Raising a lower bound with dressed operators: 8 electrons in 6 orbitals of dihydroxycarbene with its C–O3 bond stretched to 1.50 Å

Dihydroxycarbene (CH₂O₂, SMILES O[C]O, with its heavy atoms numbered from the left), with its C–O3 bond stretched from 1.29 to 1.50 Å. We keep 8 electrons in 6 localized RHF/6-31G orbitals, and freeze the other 16. Filled in the mean field: 1 = σ(C–O3), 2 = p(O1), 3 = p(O3), 4 = sp(C). Empty: 5 = p(C), 6 = σ*(C–O3).

Let a_p and b_p remove an up and a down electron from orbital p, and E_pq = a_p†a_q + b_p†b_q. Then H = Σ h_pq E_pq + ½ Σ (pq|rs) (E_pq E_rs − δ_qr E_ps) is defined by these rounded integrals, with h_pq = h_qp and (pq|rs) = (qp|rs) = (rs|pq). Any others are set to zero. That can drop small repulsion integrals. With that and the rounding, this H is only a model of the active space. Energies are in millihartree.
h11 = −4281, h22 = −3017, h33 = −3503, h44 = −3204, h55 = −3112, h66 = −3294, h14 = −177, h16 = 109, h23 = −48, h25 = −170, h35 = 45, h46 = −142
(11|11) = 784, (11|22) = 290, (11|33) = 624, (11|44) = 399, (11|55) = 445, (11|66) = 645, (22|22) = 696, (22|33) = 231, (22|44) = 331, (22|55) = 422, (22|66) = 339, (33|33) = 717, (33|44) = 299, (33|55) = 350, (33|66) = 508, (44|44) = 670, (44|55) = 531, (44|66) = 487, (55|55) = 566, (55|66) = 506, (66|66) = 633
(13|13) = 60, (14|14) = 14, (15|15) = 15, (16|16) = 170, (24|24) = 9, (25|25) = 81, (35|35) = 47, (36|36) = 21, (45|45) = 78, (46|46) = 48, (56|56) = 31
(11|14) = 20, (11|16) = −106, (11|25) = 54, (11|35) = −48, (11|46) = 62, (22|16) = 55, (22|23) = −11, (22|25) = −124, (22|35) = 40, (22|46) = −16, (33|16) = −156, (33|23) = −10, (33|25) = 37, (33|35) = −109, (33|46) = 47, (44|16) = 99, (44|23) = 18, (44|25) = 75, (44|35) = 56, (44|46) = −22, (55|14) = 15, (55|16) = 84, (55|23) = 14, (55|25) = 52, (55|35) = 50, (66|14) = 17, (66|23) = 8, (66|25) = 59, (66|46) = 34
(13|36) = −25, (13|45) = 16, (13|56) = 22, (14|16) = 15, (14|46) = 22, (15|36) = 11, (15|45) = 16, (15|56) = 17, (16|23) = 12, (16|25) = 15, (16|35) = 70, (16|46) = −10, (23|25) = 12, (23|35) = 8, (24|45) = 24, (26|56) = 9, (34|45) = 18, (45|56) = 21

E₀ is the lowest energy of this finite-basis H for 8 electrons with total spin 0. ⟨H⟩ is linear in the moments γ_pq = ⟨E_pq⟩ and Γ(pq|rs) = ⟨E_pq E_rs⟩ − δ_qr γ_ps, the spin-free one- and two-electron reduced density matrices (RDMs). As H is real, we can take the state to be real, with γ_pq = γ_qp and Γ(pq|rs) = Γ(rs|pq) = Γ(qp|sr). Minimizing ⟨H⟩ over all values of the moments that meet a chosen set of necessary conditions is a semidefinite program, and gives a lower bound (the variational 2-RDM method, or bootstrap).

Our operators are the excitations E_pq, the triplet excitations M_pq = √6 b_p†a_q, the singlet pairs S_pq = b_q a_p + b_p a_q, the triplet pairs T_pq = √6 a_q a_p, the hole pairs S† and T†, and c_p = √2 a_p and c†. The square roots only clear fractions. Averaging a state over all directions of its spin leaves γ and Γ unchanged, so we always do so, for trial states too. Then γ and Γ determine the averages of our operators' products. Normal ordering gives
⟨E_pq†E_rs⟩ = δ_pr γ_qs + Γ(qp|rs)
⟨M_pq†M_rs⟩ = 3δ_pr γ_qs − Γ(qp|rs) − 2Γ(qs|rp)
⟨S_pq†S_rs⟩ = Γ(pr|qs) + Γ(ps|qr)
⟨T_pq†T_rs⟩ = Γ(pr|qs) − Γ(ps|qr)
For holes, add 2δ_pq w_rs + 2δ_rs w_pq − δ_ps w_rq − δ_rq w_ps to each Γ(pq|rs), where w = δ − γ.

The N-representability conditions that we impose are:
- Sum rules, two for the number of electrons and one for the total spin: Σ γ_pp = 8, Σ_r Γ(pq|rr) = 7γ_pq and Σ_r Γ(pr|rq) = −2γ_pq.
- Box bounds: 0 ≤ γ_pp ≤ 2, 0 ≤ Γ(pp|qq) ≤ 4, and any other γ is within ±1 and Γ within ±2.
- ⟨A†A⟩ ≥ 0 for each single operator A above.
- The square O†O has ⟨O†O⟩ ≥ 0 for every real combination O of the operators in a chosen basis, so that their moment matrix ⟨A†B⟩ is positive semidefinite. It has a block for each type of operator, and the constant 1 counts as type E. Complete blocks give the P (S, T), Q (S†, T†) and G (E, M) conditions.

This H is small enough to diagonalize, so we do that first. To make a trial state, we take the main kets of the exact lowest state, and optimize and round their amplitudes. This trial state, which we don't normalize, gives an upper bound. In its kets, pq creates the singlet pair a_p†b_q† + a_q†b_p†, and pp creates a_p†b_p†.
ψ = 200|11 22 33 44⟩ − 24|11 22 33 55⟩ − 17|22 33 44 66⟩ − 12|11 33 44 55⟩ − 8|11 22 44 55⟩ − 7|11 22 33 66⟩ + 7|11 22 35 44⟩ − 7|16 22 35 44⟩ − 4|14 22 33 66⟩ − 3|11 22 44 66⟩ + 2|13 22 44 56⟩ + 2|16 22 44 55⟩ + 2|22 33 55 66⟩ + 2|22 35 44 66⟩ + |11 22 35 46⟩ − |16 25 33 44⟩ − |22 33 44 55⟩ + |33 44 55 66⟩
Its energy is U ≈ −16657.317, and its correlation energy, counted from its first ket, is 44. The orbitals hold 1.98, 1.99, 1.99, 1.97, 0.05 and 0.03 electrons, each rounded separately. By the gap we mean U minus the lower bound, and by a gain or loss a rise or fall of the lower bound. We also solve with complete blocks beforehand, and use that bound and E₀ to judge our progress and decide when to stop.

We start with the operators that come nearest to annihilating ψ, those whose ⟨A†A⟩ in ψ is under 0.7 times its average over all states with this number and spin:
Block E: all but the constant, E11, E22, E33, E44, E51, E52, E53, E54, E61, E62, E63 and E64
Block M: all but M51, M52, M53, M54, M61, M62, M63 and M64
Block S: S15, S16, S25, S26, S35, S36, S45, S46, S55, S56, S66
Block S†: all but S55†, S56† and S66†
Block T: all but T12, T13, T14, T23, T24 and T34
Block T†: all but T56†
Block c: c5, c6
Block c†: all but c5† and c6†
The bound is then −18055.

The solver's cost grows with the size of the moment matrix, so here we add dressed operators: fixed combinations of up to 5 terms, each of which takes only one row. To find candidates, we take the matrix that each block would have if it were complete, as 1 − θ times its value at the minimizer plus θ times its value in ψ. We search it for small submatrices with a negative eigenvalue, and round the lowest eigenvectors of the most promising. There are three ways to use each: imposing only its own square, adding it to the basis as one operator, so that it can mix with the others in its block, and adding each of its terms separately. Each way includes the one before. At each step we try each candidate as one operator, and keep the one that gains most. Afterwards we compare the three ways for the winner and a random sample of the others. Choices are made before rounding, and ties or very near ties are broken arbitrarily. Gains, losses and computed bounds follow from the rounded gaps, so a very small gain or loss shows as zero. Moments, matrix entries, weights and other diagnostics are each rounded from unrounded values, so they can disagree in the last digits, or show as zero when small. Numbers are computed in floating point unless they are called proved. Proved bounds are rounded outwards, and the windows between them come from the printed numbers, as do percentages. By the minimizer we mean the optimal moments, taken near their analytic centre if they aren't unique.

The dual solution is a certificate: it writes ⟨H⟩ as the bound plus nonnegative terms, such as weighted squares. A term's slack is its value in ψ, so the slacks add up to the gap and show where the bound, or ψ, falls short. In a tight certificate, an operator's square can therefore have a large weight only if the operator nearly annihilates ψ. A certificate's split into squares isn't unique, so squares that we quote in different places can come from different splits.

Step 1. The gap is 1398. We try 35 candidates, and show 5.
Slack in each block or other part of the certificate, leaving out any that rounds to zero: box bounds 1359, single operators 9, E 7, M 5, S 1, S† 13, T 1, T† 3.
Terms with most slack, taking at most one from each block: 170(2 + Γ(16|16)) has 312; 140(2 + Γ(16|35)) has 259; 81(2 + Γ(25|25)) has 153.
The off-diagonal moments that lower the minimizer's energy most, relative to ψ, are Γ(16|44) = −2 (−0.02 in ψ; coefficient 198 in ⟨H⟩, counting every term with this moment), Γ(16|16) = −2 (−0.17 in ψ; coefficient 170 in ⟨H⟩) and Γ(25|44) = −2 (0.00 in ψ; coefficient 150 in ⟨H⟩).
The minimizer has Γ(11|25) = −2 (0.00 in ψ; coefficient 108 in ⟨H⟩) and Γ(16|22) = −2 (−0.02 in ψ; coefficient 110 in ⟨H⟩). For A = T15, B = T26 and C = T12,
⟨A†A⟩ = Γ(11|55) − Γ(15|51) = 0
⟨A†B⟩ = Γ(12|56) − Γ(16|52) = 0, ⟨B†B⟩ = Γ(22|66) − Γ(26|62) = 0
⟨A†C⟩ = Γ(11|25) − Γ(12|51) = −3, ⟨B†C⟩ = Γ(12|26) − Γ(16|22) = 3, ⟨C†C⟩ = Γ(11|22) − Γ(12|21) = 6
So O = A − B + 0.7C has ⟨O†O⟩ = −5.5, against 3.1 in ψ.
θ | O | ⟨O†O⟩ | in ψ | gain from its square | as one operator | as separate terms
0.7 | E16 + E35 + 0.5 E53 + 0.5 E61 | −7.0 | 0.54 | 398 | 563 | 791
0.7 | S55 + S66 + 0.5 S11 + 0.5 S44 + 0.4 S33 | −20 | 1.7 | 273 | 341 | 699
0.7 | S11† + S44† + 0.9 S33† + 0.7 S55† + 0.7 S66† | −29 | 2.4 | 269 | 360 | 1011
0 | T15 − T26 + 0.7 T12 | −5.5 | 3.1 | 6 | 16 | 16
0.7 | T45† + 0.9 T15† − 0.9 T26† − 0.8 T36† + 0.5 T56† | −9.3 | 1.7 | 15 | 34 | 34
We keep E16 + E35 + 0.5 E53 + 0.5 E61. Since E35 puts an electron into the nearly full p(O3), it nearly annihilates ψ, and its square averages to only 0.021 there.

Step 2. The gap is 835. We try 27 candidates, and show 6.
Slack by part: box bounds 805, E 9, M 5, S† 13, T† 3.
Terms with most slack: 81(2 + Γ(25|25)) has 153; 78(2 + Γ(45|45)) has 138; 57(2 + Γ(16|16)) has 105.
The minimizer has Γ(25|35) = 2 (0.00 in ψ; coefficient 0 in ⟨H⟩) and Γ(25|25) = −2 (−0.12 in ψ; coefficient 81 in ⟨H⟩). For A = S22†, B = S23† and C = S55†,
⟨A†A⟩ = 4 − 4γ22 + 2Γ(22|22) = 0.00
⟨A†B⟩ = −2γ23 + 2Γ(22|23) = 0, ⟨B†B⟩ = 2 − γ22 − γ33 + Γ(22|33) + Γ(23|32) = 0
⟨A†C⟩ = 2Γ(25|25) = −4, ⟨B†C⟩ = 2Γ(25|35) = 4, ⟨C†C⟩ = 4 − 4γ55 + 2Γ(55|55) = 3.82
So O = A − B + C has ⟨O†O⟩ = −12, against 3.4 in ψ.
θ | O | ⟨O†O⟩ | in ψ | gain from its square | as one operator | as separate terms
0 | E25 + 0.9 E16 + 0.7 E52 + 0.7 E61 − 0.6 E53 | −12 | 2.4 | 93 | 192 | 374
0 | M25 − M35 − 0.8 M52 + 0.8 M53 | −31 | 6.6 | 95 | 116 | 329
0 | M25 − M35 + M53 | −18 | 5.4 | 88 | 177 | 177
0 | M16 − M46 − 0.8 M61 + 0.8 M64 | −31 | 6.1 | 64 | 79 | 304
0 | S22† − S23† + S55† | −12 | 3.4 | 90 | 548 | 548
0.7 | T56 + 0.2 T13 − 0.1 T12 + 0.1 T34 | −1.8 | 0.44 | 50 | 61 | 67
We keep S22† − S23† + S55†. Since S23† puts an electron into the nearly full p(O1), it nearly annihilates ψ, and its square averages to about 0 there.

Step 3. The gap is 287.0. We try 27 candidates, and show 5.
Off the diagonal, the energy is lowered most by Γ(16|16) = −1.61 (−0.17 in ψ; coefficient 170 in ⟨H⟩), Γ(46|46) = −2 (−0.07 in ψ; coefficient 48 in ⟨H⟩) and Γ(33|35) = 0.28 (0.07 in ψ; coefficient −218 in ⟨H⟩).
The minimizer has Γ(16|46) = 2 (0.04 in ψ; coefficient −20 in ⟨H⟩) and Γ(46|46) = −2 (−0.07 in ψ; coefficient 48 in ⟨H⟩). For A = M46, B = M16, C = M64 and D = M61,
⟨A†A⟩ = 3γ66 − 2Γ(44|66) − Γ(46|64) = 0.03
⟨A†B⟩ = −2Γ(14|66) − Γ(16|64) = 0.01, ⟨B†B⟩ = 3γ66 − 2Γ(11|66) − Γ(16|61) = 0.06
⟨A†C⟩ = −3Γ(46|46) = 6, ⟨B†C⟩ = −3Γ(16|46) = −6, ⟨C†C⟩ = 3γ44 − 2Γ(44|66) − Γ(46|64) = 5.61
⟨A†D⟩ = −3Γ(16|46) = −6, ⟨B†D⟩ = −3Γ(16|16) = 4.83, ⟨C†D⟩ = 3γ14 − 2Γ(14|66) − Γ(16|64) = 0.08, ⟨D†D⟩ = 3γ11 − 2Γ(11|66) − Γ(16|61) = 5.56
So O = A − 0.9B − 0.8C + 0.7D has ⟨O†O⟩ = −26, against 5.4 in ψ.
θ | O | ⟨O†O⟩ | in ψ | gain from its square | as one operator | as separate terms
0 | M46 − 0.9 M16 − 0.8 M64 + 0.7 M61 | −26 | 5.4 | 61.1 | 91.5 | 215.6
0 | M46 + 0.5 M61 − 0.5 M64 | −9.2 | 2.6 | 61.4 | 78.9 | 215.6
0.7 | M46 + 0.3 M61 − 0.3 M64 | −6.2 | 0.88 | 68.6 | 78.9 | 215.6
0.7 | S66 − 0.4 S14 + 0.2 S11 + 0.2 S33 + 0.2 S44 | −6.9 | 0.55 | 89.8 | 100.2 | 213.4
0 | S66† − 0.7 S14† + 0.7 S33† + 0.7 S44† + 0.5 S11† | −16 | 3.3 | 115.0 | 219.9 | 219.9
We keep S66† − 0.7 S14† + 0.7 S33† + 0.7 S44† + 0.5 S11†.

Step 4. The gap is 67.1. We try 16 candidates, and show 5.
Slack by part: box bounds 45, E 10, M 3, S† 7, T† 2.
The minimizer has Γ(15|36) = −2 (0.05 in ψ; coefficient 22 in ⟨H⟩). For A = T56, B = T13 and C = T36,
⟨A†A⟩ = Γ(55|66) − Γ(56|65) = 0.07
⟨A†B⟩ = Γ(15|36) − Γ(16|35) = −1.72, ⟨B†B⟩ = Γ(11|33) − Γ(13|31) = 5.77
⟨A†C⟩ = Γ(35|66) − Γ(36|65) = −0.04, ⟨B†C⟩ = Γ(13|36) − Γ(16|33) = −0.38, ⟨C†C⟩ = Γ(33|66) − Γ(36|63) = 0.11
So O = A + 0.3B + 0.3C has ⟨O†O⟩ = −0.53, against 0.66 in ψ.
θ | O | ⟨O†O⟩ | in ψ | gain from its square | as one operator | as separate terms
0 | M16 + M35 − 0.6 M53 − 0.6 M61 | −7.0 | 3.3 | 31.2 | 45.0 | 46.4
0 | S13† + 0.7 S56† | −2.3 | 0.81 | 34.7 | 47.1 | 47.1
0.7 | S13† + 0.3 S56† | −1.2 | 0.12 | 42.8 | 47.1 | 47.1
0 | T56 + 0.3 T13 + 0.3 T36 | −0.53 | 0.66 | 16.3 | 22.4 | 22.4
0 | T56 + 0.3 T13 | −0.44 | 0.66 | 14.4 | 22.4 | 22.4
We keep S13† + 0.7 S56†.

If a square averages to −v at the minimizer, forcing it up to zero should raise the bound by about kv²/2, where k is its stiffness. A new operator often gains more than that, since it allows other squares too. One extra solve gives the stiffness of every square: 1/k = gᵀ(∇²Φ)⁻¹g, where g is the gradient of that average with respect to the independent moments, and Φ = −μ Σ log det is the interior-point solver's barrier, summed over the blocks and scalar inequalities, at the central path's point with μ = gap/200. These estimates can be a poor guide, so we leave them out at steps where box bounds account for much of the gap, and out of a step's table if that has an estimate far above the gap.

Step 5. The gap is 19.97. We try 19 candidates, and show 5.
Terms with most slack: the square of E16 + 0.48 E25 + 0.22 E35 + 0.16 E53 + … with weight 271 has 6; the square of S44† + 0.32 S16† + 0.28 S11† − 0.27 S14† + … with weight 78 has 3.6.
The minimizer has Γ(33|46) = −0.09 (0.00 in ψ; coefficient 94 in ⟨H⟩) and Γ(11|22) = 3.88 (3.94 in ψ). For A = T12†, B = T34†, C = T36† and D = T56†,
⟨A†A⟩ = 6 − 3γ11 − 3γ22 + Γ(11|22) − Γ(12|21) = 0.001
⟨A†B⟩ = Γ(13|24) − Γ(14|23) = −0.001, ⟨B†B⟩ = 6 − 3γ33 − 3γ44 + Γ(33|44) − Γ(34|43) = 0.01
⟨A†C⟩ = Γ(13|26) − Γ(16|23) = 0.005, ⟨B†C⟩ = −3γ46 + Γ(33|46) − Γ(34|63) = −0.03, ⟨C†C⟩ = 6 − 3γ33 − 3γ66 + Γ(33|66) − Γ(36|63) = 0.08
⟨A†D⟩ = Γ(15|26) − Γ(16|25) = 0.46, ⟨B†D⟩ = Γ(35|46) − Γ(36|45) = −0.20, ⟨C†D⟩ = −3γ35 + Γ(35|66) − Γ(36|65) = −0.43, ⟨D†D⟩ = 6 − 3γ55 − 3γ66 + Γ(55|66) − Γ(56|65) = 5.59
So O = A − 0.6B − 0.6C − 0.1D has ⟨O†O⟩ = −0.10, against 0.044 in ψ.
θ | O | ⟨O†O⟩ | in ψ | k | kv²/2 | gain from its square | as one operator | as separate terms
0 | E16 + E25 + 0.2 E52 + 0.2 E61 − 0.1 E33 | −0.11 | 0.11 | 220 | 1.3 | 1.04 | 5.45 | 7.05
0.7 | E26 − 0.2 E31 − 0.05 E51 | −0.020 | 0.0033 | 4000 | 0.80 | 1.26 | 1.51 | 1.51
0.7 | S66 + 0.1 S11 − 0.06 S14 + 0.05 S44 | −0.025 | 0.0052 | 620 | 0.19 | 0.33 | 2.03 | 2.25
0 | T12† − 0.6 T34† − 0.6 T36† − 0.1 T56† | −0.10 | 0.044 | 270 | 1.4 | 1.60 | 2.12 | 2.12
0 | T12† − 0.4 T36† − 0.1 T56† | −0.060 | 0.042 | 480 | 0.86 | 1.13 | 2.12 | 2.12
We keep E16 + E25 + 0.2 E52 + 0.2 E61 − 0.1 E33. To see why E16 and E61 go together, note that E16|22 33 44 66⟩ = E61|11 22 33 44⟩. These kets have amplitudes −17 and 200 in ψ, so they cancel in E16 + 0.085 E61. Its square averages to 0.014 in ψ, against 0.028 for E16 alone.

Step 6. The gap is 14.52. We try 17 candidates, and show 6.
Terms with most slack: the square of E16 + 0.23 E35 + 0.14 E61 + 0.12 E53 + … with weight 386 has 3.8; the square of S44† − 0.45 S14† − 0.26 S46† + 0.23 S33† + … with weight 84 has 2.8; the square of M56 + 0.85 M31 + 0.31 M36 − 0.3 M34 + … with weight 26 has 1.0.
The minimizer has Γ(46|46) = −0.19 (−0.07 in ψ; coefficient 48 in ⟨H⟩) and Γ(16|46) = 0.13 (0.04 in ψ; coefficient −20 in ⟨H⟩). For A = S66, B = S11, C = S14 and D = S44,
⟨A†A⟩ = 2Γ(66|66) = 0.060
⟨A†B⟩ = 2Γ(16|16) = −0.34, ⟨B†B⟩ = 2Γ(11|11) = 3.87
⟨A†C⟩ = 2Γ(16|46) = 0.26, ⟨B†C⟩ = 2Γ(11|14) = 0.01, ⟨C†C⟩ = Γ(11|44) + Γ(14|41) = 1.92
⟨A†D⟩ = 2Γ(46|46) = −0.39, ⟨B†D⟩ = 2Γ(14|14) = 0.04, ⟨C†D⟩ = 2Γ(14|44) = 0.02, ⟨D†D⟩ = 2Γ(44|44) = 3.85
So O = A + 0.1B − 0.1C + 0.1D has ⟨O†O⟩ = −0.041, against 0.028 in ψ.
θ | O | ⟨O†O⟩ | in ψ | k | kv²/2 | gain from its square | as one operator | as separate terms
0.7 | E26 + 0.8 E36 − 0.8 E45 − 0.14 E54 | −0.058 | 0.0063 | 120 | 0.20 | 0.32 | 1.30 | 1.30
0 | M46 − 0.6 M16 − 0.2 M41 + 0.1 M61 − 0.1 M64 | −0.10 | 0.028 | 210 | 1.1 | 1.62 | 2.51 | 2.65
0 | S66 + 0.1 S11 − 0.1 S14 + 0.1 S44 | −0.041 | 0.028 | 510 | 0.43 | 0.78 | 1.43 | 1.46
0 | S66 + 0.3 S55 + 0.1 S11 − 0.1 S14 + 0.1 S44 | −0.057 | 0.017 | 370 | 0.60 | 1.03 | 1.43 | 1.46
0.7 | S66 + 0.08 S11 − 0.07 S14 + 0.05 S44 | −0.026 | 0.0052 | 630 | 0.21 | 0.49 | 1.21 | 1.46
0.7 | T34† − 0.9 T13† + 0.05 T56† | −0.043 | 0.0043 | 700 | 0.65 | 0.70 | 1.35 | 1.35
We keep M46 − 0.6 M16 − 0.2 M41 + 0.1 M61 − 0.1 M64. Note that M16|22 33 44 66⟩ = −M61|11 22 33 44⟩. These kets have amplitudes −17 and 200 in ψ, so they cancel in M16 − 0.085 M61. Its square averages to 0.0049 in ψ, against 0.046 for M16 alone.

Step 7. The gap is 12.01. We try 18 candidates, and show 5.
Slack by part: E 5.3, M 3.0, S† 2.0, T† 1.7.
θ | O | ⟨O†O⟩ | in ψ | k | kv²/2 | gain from its square | as one operator | as separate terms
0 | E16 − E46 − 0.7 E33 + 0.7 E44 + 0.2 E61 | −0.056 | 0.065 | 310 | 0.49 | 0.64 | 3.36 | 4.87
0 | M15 + M26 + M45 − 0.2 M54 − 0.1 M63 | −0.066 | 0.063 | 61 | 0.13 | 0.21 | 0.66 | 0.67
0.7 | M26 + 0.9 M45 + 0.8 M15 − 0.12 M54 − 0.04 M63 | −0.045 | 0.0037 | 150 | 0.15 | 0.27 | 0.64 | 0.67
0.7 | M26 + 0.5 M45 + 0.3 M15 − 0.07 M54 | −0.015 | 0.0020 | 560 | 0.06 | 0.13 | 0.44 | 0.44
0.7 | T13† − 0.8 T34† − 0.05 T56† | −0.038 | 0.0035 | 1100 | 0.79 | 0.73 | 1.54 | 1.54
We keep E16 − E46 − 0.7 E33 + 0.7 E44 + 0.2 E61. Note that E44|11 22 33 44⟩ = E33|11 22 33 44⟩. So this ket of ψ is annihilated by E44 − E33. Its square averages to 0.078 in ψ, against 3.9 for E44 alone.

Step 8. The gap is 8.65. We try 16 candidates, and show 4.
Slack by part: E 4.0, M 1.9, S† 1.3, T† 1.5.
Terms with most slack: the square of E16 + 0.39 E35 − 0.17 E33 + 0.17 E61 + … with weight 347 has 2.7; the square of T13† − 0.46 T15† − 0.19 T34† − 0.05 T12† + … with weight 83 has 1.0; the square of M56 + 0.88 M31 − 0.55 M34 + 0.36 M36 + … with weight 22 has 0.9.
The minimizer has Γ(11|35) = 0.28 (0.13 in ψ; coefficient −96 in ⟨H⟩) and Γ(11|33) = 3.89 (3.94 in ψ). For A = T13†, B = T15† and C = T56†,
⟨A†A⟩ = 6 − 3γ11 − 3γ33 + Γ(11|33) − Γ(13|31) = 0.012
⟨A†B⟩ = −3γ35 + Γ(11|35) − Γ(13|51) = 0.026, ⟨B†B⟩ = 6 − 3γ11 − 3γ55 + Γ(11|55) − Γ(15|51) = 0.06
⟨A†C⟩ = Γ(15|36) − Γ(16|35) = 0.36, ⟨B†C⟩ = 3γ16 + Γ(15|56) − Γ(16|55) = 0.08, ⟨C†C⟩ = 6 − 3γ55 − 3γ66 + Γ(55|66) − Γ(56|65) = 5.72
So O = A − 0.3B − 0.06C has ⟨O†O⟩ = −0.018, against 0.0052 in ψ.
θ | O | ⟨O†O⟩ | in ψ | k | kv²/2 | gain from its square | as one operator | as separate terms
0.7 | E36 − 0.7 E45 − 0.1 E54 − 0.04 E51 + 0.02 E63 | −0.024 | 0.0020 | 650 | 0.19 | 0.31 | 1.18 | 1.36
0 | S66 + 0.9 S55 + 0.2 S44 + 0.1 S11 + 0.1 S33 | −0.057 | 0.044 | 140 | 0.23 | 0.28 | 0.39 | 0.39
0 | T13† − 0.7 T36† − 0.6 T15† − 0.6 T34† − 0.1 T56† | −0.065 | 0.013 | 570 | 1.2 | 1.08 | 1.82 | 1.82
0 | T13† − 0.3 T15† − 0.06 T56† | −0.018 | 0.0052 | 3800 | 0.62 | 0.71 | 1.82 | 1.82
We keep T13† − 0.7 T36† − 0.6 T15† − 0.6 T34† − 0.1 T56†.

Step 9. The gap is 6.83. We try 8 candidates, and show 6.
The minimizer has Γ(16|33) = 0.14 (−0.01 in ψ; coefficient −312 in ⟨H⟩) and Γ(16|35) = −0.20 (−0.15 in ψ; coefficient 140 in ⟨H⟩). For A = E16, B = E53, C = E61 and D = E33,
⟨A†A⟩ = γ66 + Γ(16|61) = 0.0378
⟨A†B⟩ = Γ(16|35) = −0.202, ⟨B†B⟩ = γ33 + Γ(35|53) = 1.95
⟨A†C⟩ = Γ(16|16) = −0.166, ⟨B†C⟩ = Γ(16|53) = 0.03, ⟨C†C⟩ = γ11 + Γ(16|61) = 1.98
⟨A†D⟩ = Γ(16|33) = 0.144, ⟨B†D⟩ = Γ(33|35) = 0.14, ⟨C†D⟩ = Γ(16|33) = 0.14, ⟨D†D⟩ = γ33 + Γ(33|33) = 3.92
So O = A + 0.1B + 0.1C − 0.04D has ⟨O†O⟩ = −0.0034, against 0.011 in ψ.
θ | O | ⟨O†O⟩ | in ψ | k | kv²/2 | gain from its square | as one operator | as separate terms
0 | E16 + 0.9 E35 + 0.2 E53 + 0.2 E61 − 0.1 E33 | −0.021 | 0.047 | 660 | 0.15 | 0.10 | 0.99 | 1.45
0.7 | E25 + 0.9 E46 + 0.07 E52 + 0.04 E64 − 0.01 E61 | −0.0065 | 0.00075 | 1500 | 0.03 | 0.03 | 0.60 | 2.22
0 | E16 + 0.1 E53 + 0.1 E61 − 0.04 E33 | −0.0034 | 0.011 | 9100 | 0.05 | 0.05 | 0.99 | 1.45
0 | M36 + 0.7 M45 − 0.7 M56 − 0.08 M54 − 0.04 M51 | −0.010 | 0.023 | 130 | 0.01 | 0.01 | 0.07 | 0.09
0 | S66 + 0.7 S55 + 0.1 S11 + 0.1 S33 + 0.1 S44 | −0.044 | 0.028 | 240 | 0.23 | 0.28 | 0.35 | 0.44
0 | S66 + 0.6 S55 + 0.1 S11 + 0.1 S44 | −0.030 | 0.017 | 320 | 0.14 | 0.17 | 0.21 | 0.22
We keep E16 + 0.9 E35 + 0.2 E53 + 0.2 E61 − 0.1 E33.

Step 10. The gap is 5.84. We try 11 candidates, and show 4.
θ | O | ⟨O†O⟩ | in ψ | k | kv²/2 | gain from its square | as one operator | as separate terms
0 | E46 − 0.2 E22 + 0.2 E33 + 0.06 E64 − 0.03 E61 | −0.0052 | 0.0028 | 8200 | 0.11 | 0.12 | 1.01 | 1.71
0.7 | E46 + 0.13 E35 + 0.04 E64 − 0.01 E61 | −0.0023 | 0.00044 | 8300 | 0.02 | 0.03 | 0.62 | 1.23
0 | M45 + 0.9 M36 − 0.8 M56 − 0.1 M54 − 0.05 M51 | −0.029 | 0.033 | 66 | 0.03 | 0.03 | 0.11 | 0.13
0.7 | M36 + 0.9 M45 − 0.3 M56 − 0.1 M54 − 0.05 M51 | −0.013 | 0.0039 | 99 | 0.01 | 0.01 | 0.11 | 0.13
We keep E46 − 0.2 E22 + 0.2 E33 + 0.06 E64 − 0.03 E61. Note that E46|11 22 33 66⟩ = E64|11 22 33 44⟩. These kets have amplitudes −7 and 200 in ψ, so they cancel in E46 + 0.035 E64. Its square averages to 0.0012 in ψ, against 0.0035 for E46 alone.

Step 11. The gap is 4.83. We try 11 candidates, and show 5.
θ | O | ⟨O†O⟩ | in ψ | k | kv²/2 | gain from its square | as one operator | as separate terms
0 | E36 − 0.7 E45 − 0.4 E56 − 0.1 E54 + 0.03 E63 | −0.010 | 0.0050 | 600 | 0.03 | 0.04 | 0.24 | 0.28
0 | E45 + 0.8 E15 + 0.4 E56 + 0.2 E65 + 0.13 E54 | −0.0058 | 0.010 | 2200 | 0.04 | 0.05 | 0.19 | 0.19
0.7 | M25 − 0.06 M52 − 0.04 M35 − 0.04 M66 + 0.03 M32 | −0.00064 | 0.00018 | 14000 | <0.01 | 0.02 | 0.06 | 0.06
0.7 | M25 − 0.06 M52 + 0.03 M32 − 0.03 M66 | −0.00050 | 0.00015 | 13000 | <0.01 | 0.01 | 0.06 | 0.06
0.7 | S66 + 0.6 S55 + 0.1 S11 + 0.1 S44 + 0.04 S33 | −0.048 | 0.012 | 340 | 0.39 | 0.40 | 0.50 | 0.54
We keep S66 + 0.6 S55 + 0.1 S11 + 0.1 S44 + 0.04 S33. Note that S55|11 22 33 55⟩ = S44|11 22 33 44⟩. These kets have amplitudes −24 and 200 in ψ, so they cancel in S55 + 0.12 S44. Its square averages to 0.022 in ψ, against 0.077 for S55 alone.

Step 12. The gap is 4.33. We try 8 candidates, and show 4.
Terms with most slack: the square of E16 + 0.39 E35 + 0.27 E25 − 0.24 E33 + … with weight 344 has 1.3; the square of M56 + 0.93 M31 − 0.29 M45 + 0.29 M21 + … with weight 14 has 0.45.
θ | O | ⟨O†O⟩ | in ψ | k | kv²/2 | gain from its square | as one operator | as separate terms
0 | E45 − 0.9 E36 + 0.5 E15 + 0.5 E56 + 0.1 E54 | −0.011 | 0.0069 | 880 | 0.05 | 0.06 | 0.18 | 0.18
0 | M45 + 0.9 M36 − 0.5 M56 − 0.1 M54 − 0.05 M51 | −0.027 | 0.013 | 120 | 0.04 | 0.05 | 0.25 | 0.25
0.7 | M45 + 0.9 M36 − 0.2 M56 − 0.12 M54 − 0.05 M51 | −0.022 | 0.0026 | 130 | 0.03 | 0.04 | 0.25 | 0.25
0 | M35 + 0.4 M16 − 0.4 M55 − 0.05 M53 − 0.05 M61 | −0.0067 | 0.0043 | 1300 | 0.03 | 0.04 | 0.14 | 0.14
We keep M45 + 0.9 M36 − 0.5 M56 − 0.1 M54 − 0.05 M51.

Step 13. The gap is 4.08. We try 9 candidates, and show 4.
θ | O | ⟨O†O⟩ | in ψ | k | kv²/2 | gain from its square | as one operator | as separate terms
0.7 | E36 − 0.55 E45 − 0.2 E56 − 0.06 E54 − 0.026 E51 | −0.0022 | 0.00062 | 2200 | 0.01 | 0.01 | 0.03 | 0.08
0 | E36 − 0.5 E45 − 0.3 E56 − 0.07 E54 − 0.03 E51 | −0.0027 | 0.0018 | 2000 | 0.01 | 0.01 | 0.03 | 0.08
0 | M35 − 0.5 M55 + 0.4 M16 − 0.05 M61 − 0.04 M53 | −0.0068 | 0.0039 | 1500 | 0.03 | 0.04 | 0.15 | 0.16
0.7 | M35 − 0.3 M55 + 0.2 M16 − 0.035 M53 − 0.03 M61 | −0.0035 | 0.00065 | 2100 | 0.01 | 0.02 | 0.15 | 0.16
We keep M35 − 0.3 M55 + 0.2 M16 − 0.035 M53 − 0.03 M61.

Step 14. The gap is 3.93. We try 10 candidates, and show 6.
Slack by part: E 1.57, M 0.52, S 0.22, S† 0.80, T† 0.82.
The minimizer has Γ(22|55) = 0.108 (0.081 in ψ). For A = M25 and B = M52,
⟨A†A⟩ = 3γ55 − 2Γ(22|55) − Γ(25|52) = 0.0212
⟨A†B⟩ = −3Γ(25|25) = 0.3573, ⟨B†B⟩ = 3γ22 − 2Γ(22|55) − Γ(25|52) = 5.81
So O = A − 0.06B has ⟨O†O⟩ = −0.00076, against 0.00015 in ψ.
θ | O | ⟨O†O⟩ | in ψ | k | kv²/2 | gain from its square | as one operator | as separate terms
0 | E36 + 0.9 E26 − 0.1 E56 − 0.04 E51 + 0.03 E63 | −0.0017 | 0.00089 | 6000 | 0.01 | 0.01 | 0.05 | 0.06
0.7 | E26 + E36 − 0.1 E56 − 0.03 E51 + 0.02 E63 | −0.0014 | 0.00027 | 5900 | 0.01 | 0.01 | 0.05 | 0.06
0 | E36 − 0.5 E45 − 0.3 E56 − 0.06 E54 − 0.03 E51 | −0.0017 | 0.0014 | 2600 | <0.01 | 0.00 | 0.02 | 0.06
0 | M25 − 0.06 M52 | −0.00076 | 0.00015 | 17000 | <0.01 | 0.01 | 0.05 | 0.05
0 | M25 − 0.1 M66 − 0.06 M52 | −0.0010 | 0.00035 | 13000 | 0.01 | 0.01 | 0.05 | 0.05
0 | M25 − 0.3 M46 − 0.1 M66 − 0.06 M52 + 0.01 M64 | −0.0014 | 0.00061 | 5100 | <0.01 | 0.01 | 0.04 | 0.06
We keep E26 + E36 − 0.1 E56 − 0.03 E51 + 0.02 E63.

Step 15. The gap is 3.88. We try 10 candidates, and show 5.
The minimizer has Γ(22|55) = 0.107 (0.081 in ψ). For A = M25, B = M66 and C = M52,
⟨A†A⟩ = 3γ55 − 2Γ(22|55) − Γ(25|52) = 0.02177
⟨A†B⟩ = −Γ(25|66) − 2Γ(26|65) = 0.0021, ⟨B†B⟩ = 3γ66 − 3Γ(66|66) = 0.022
⟨A†C⟩ = −3Γ(25|25) = 0.3587, ⟨B†C⟩ = −Γ(25|66) − 2Γ(26|65) = 0.002, ⟨C†C⟩ = 3γ22 − 2Γ(22|55) − Γ(25|52) = 5.81
So O = A − 0.1B − 0.06C has ⟨O†O⟩ = −0.00053, against 0.00035 in ψ.
θ | O | ⟨O†O⟩ | in ψ | k | kv²/2 | gain from its square | as one operator | as separate terms
0 | E26 − 0.1 E21 + 0.1 E56 + 0.03 E65 − 0.02 E51 | −0.00016 | 0.00094 | 52000 | <0.01 | 0.01 | 0.01 | 0.01
0 | M25 − 0.1 M66 − 0.06 M52 | −0.00053 | 0.00035 | 14000 | <0.01 | 0.01 | 0.04 | 0.04
0 | M15 + 0.8 M45 − 0.2 M56 − 0.1 M54 − 0.05 M63 | −0.0020 | 0.0062 | 1300 | <0.01 | 0.01 | 0.05 | 0.08
0 | M25 − 0.1 M35 − 0.1 M66 − 0.06 M52 | −0.00065 | 0.00045 | 15000 | <0.01 | 0.01 | 0.04 | 0.04
0.7 | M25 − 0.06 M52 − 0.04 M35 + 0.03 M32 − 0.03 M66 | −0.00065 | 0.00017 | 18000 | <0.01 | 0.02 | 0.04 | 0.04
We keep M15 + 0.8 M45 − 0.2 M56 − 0.1 M54 − 0.05 M63.

Step 16. The gap is 3.83. We try 10 candidates, and show 5.
θ | O | ⟨O†O⟩ | in ψ | k | kv²/2 | gain from its square | as one operator | as separate terms
0 | E26 − 0.1 E21 + 0.05 E56 + 0.04 E65 − 0.02 E51 | −0.00015 | 0.00075 | 55000 | <0.01 | 0.01 | 0.01 | 0.01
0 | M25 − 0.06 M52 | −0.00020 | 0.00015 | 17000 | <0.01 | 0.01 | 0.04 | 0.04
0 | M25 − 0.1 M35 − 0.1 M44 − 0.1 M66 − 0.06 M52 | −0.00064 | 0.00047 | 16000 | <0.01 | 0.02 | 0.04 | 0.04
0.7 | M25 − 0.1 M44 − 0.06 M52 − 0.04 M35 + 0.03 M32 | −0.00052 | 0.00018 | 19000 | <0.01 | 0.01 | 0.04 | 0.04
0 | M25 − 0.2 M35 − 0.06 M52 + 0.01 M53 + 0.005 M61 | −0.00052 | 0.00028 | 17000 | <0.01 | 0.02 | 0.04 | 0.05
We keep M25 − 0.2 M35 − 0.06 M52 + 0.01 M53 + 0.005 M61.

Step 17. The gap is 3.79. We try 5 candidates.
θ | O | ⟨O†O⟩ | in ψ | k | kv²/2 | gain from its square | as one operator | as separate terms
0 | E26 − 0.1 E21 − 0.05 E31 + 0.04 E65 − 0.016 E51 | −0.00011 | 0.00040 | 53000 | <0.01 | 0.00 | 0.00 | 0.00
0 | E26 − 0.1 E21 + 0.04 E65 − 0.015 E51 | −0.000058 | 0.00038 | 51000 | <0.01 | 0.00 | 0.00 | 0.00
0 | E26 + 0.6 E15 + 0.6 E45 + 0.15 E65 + 0.08 E54 | −0.00038 | 0.0023 | 3400 | <0.01 | 0.00 | 0.01 | 0.01
0 | M26 + 0.1 M15 + 0.1 M36 − 0.05 M65 − 0.02 M51 | −0.00022 | 0.0011 | 7500 | <0.01 | 0.00 | 0.02 | 0.02
0 | M26 + 0.2 M36 − 0.04 M65 − 0.022 M51 | −0.00013 | 0.00080 | 7300 | <0.01 | 0.00 | 0.02 | 0.02
We keep M26 + 0.1 M15 + 0.1 M36 − 0.05 M65 − 0.02 M51.

With 17 dressed operators, the bound is −16661.09 and the gap is 3.77. We stop here to keep the program small. The operators' squares alone would leave a gap of 480, and their separate terms (23 new operators) would leave 2.786.
For comparison, a greedy search with up to 17 plain operators picks these, with the gap after each: E61 → 747; S55† → 249.8; S66† → 112.0; M63 → 50.2; E53 → 24.98; S56† → 18.08; E33 → 14.36; E44 → 10.81; E64 → 9.04; E52 → 7.40; T56† → 5.96; M61 and M64 → 4.47; E22 → 3.98; the constant → 3.64; S11 and S44 → 3.11.

Completing every block, which gives all of P, Q and G, would leave a gap of 2.358. Adding the T1 and T2 conditions as well, ⟨O†O + OO†⟩ ≥ 0 for every cubic O, would leave 0.495.

The sum-of-squares certificate for the conditions that we chose, rounded to rational numbers and verified in exact arithmetic, proves E₀ ≥ −16661.10. These are some of its main squares:
weight | operator | slack
387 | E16 + 0.37 E35 − 0.22 E33 + 0.14 E44 + … | 1.01
226 | S13† − 0.28 S36† − 0.11 S15† + 0.09 S34† + … | 0.08
153 | S22† − 0.53 S25† − 0.1 S44† + 0.08 S35† + … | 0.01
133 | S11† − 0.44 S16† + 0.12 S14† + 0.11 S33† + … | 0.05
132 | S44† + 0.34 S14† + 0.16 S16† + 0.13 S22† + … | 0.30
23 | M11 + 0.97 M66 + 0.78 M55 + 0.76 M33 + … | 0.10

With the trial state, we have proved −16661.10 ≤ E₀ ≤ −16657.31, a window of 3.79, or 8.6% of ψ's correlation energy. Our earlier diagonalization gave E₀ ≈ −16657.78, so the lower bound is off by 3.32 and the upper by 0.47.